Anticommutation bounds for the XYZ model on a 6-site fragment of the face-centred cubic lattice

With Pauli matrices X, Y, Z on 6 sites, H is the sum of
2XᵢXⱼ + 3YᵢYⱼ + 4ZᵢZⱼ on i–j = 1–2, 1–3, 2–3, 3–4, 4–5, 4–6
Bound its lowest eigenvalue E₀.

Bounds, including those on the stars' eigenvalues, are rounded outwards (lower ones down, upper ones up). Percentages come from the printed bounds.

The 18 terms alone give E₀ ≥ −6×2 − 6×3 − 6×4 = −54. If strings P anticommute in pairs, (Σ cP)² = Σ c². Split H into such groups, and add up their minima:
  2X₁X₂ + 3Y₁Y₃ + 4Z₂Z₃ ≥ −√29
  3Y₁Y₂ + 4Z₁Z₃ + 2X₂X₃ ≥ −√29
  4Z₁Z₂ + 2X₁X₃ + 3Y₂Y₃ ≥ −√29
  2X₃X₄ + 4Z₄Z₅ + 3Y₄Y₆ ≥ −√29
  3Y₃Y₄ + 2X₄X₅ + 4Z₄Z₆ ≥ −√29
  4Z₃Z₄ + 3Y₄Y₅ + 2X₄X₆ ≥ −√29
So E₀ ≥ −6×√29 ≥ −32.311.

Or split H into stars, each with half of each of one site's bonds. Their lowest eigenvalues are at least −6.075 for {1,2}, −8.068 for {3,4} and −4.5 for {5,6}, so E₀ ≥ −37.286.

From above, take a stabilizer state with X₁X₂ = Y₁Y₂ = Z₃Z₄ = Z₄Z₅ = Z₄Z₆ = −1. Then Z₁Z₂ = −X₁X₂·Y₁Y₂ = −1. The other 12 terms average 0, as each anticommutes with one of these (X₁X₃ with Y₁Y₂, Y₁Y₃ with X₁X₂, Z₁Z₃ with X₁X₂, X₂X₃ with Y₁Y₂, Y₂Y₃ with X₁X₂, Z₂Z₃ with X₁X₂, X₃X₄ with Z₄Z₅, Y₃Y₄ with Z₄Z₅, …). So E₀ ≤ −4×4 − 3 − 2 = −21.

Diagonalization certifies −25.13553 ≤ E₀ ≤ −25.13552. Relative to that upper bound, the groups are 29% off, the stars 48% and the stabilizer state 16%. A moment bound minimizes ⟨H⟩ requiring only ⟨O†O⟩ ≥ 0, for O in the span of 1 and:
  the 18 single Paulis (24 moments after symmetry): E₀ ≥ −40.501, 61% off
  the 18 terms, knowing only which anticommute (Lovász): E₀ ≥ −32.311, 29% off
  the terms, with their true products (48 moments): E₀ ≥ −25.156, 0.081% off
  + all strings on a site or bond (75 moments): E₀ ≥ −25.156, 0.081% off
  + products of touching terms (153 moments, 0.1 s): E₀ ≥ −25.1356, <0.001% off
  + products of any two terms (198 moments, 0.4 s): E₀ ≥ −25.1356, <0.001% off

Uncertified means of each type of term:
term | Lovász | last relaxation | a ground state
XX | −0.371 | −0.329 | −0.329
YY | −0.557 | −0.453 | −0.453
ZZ | −0.743 | −0.543 | −0.543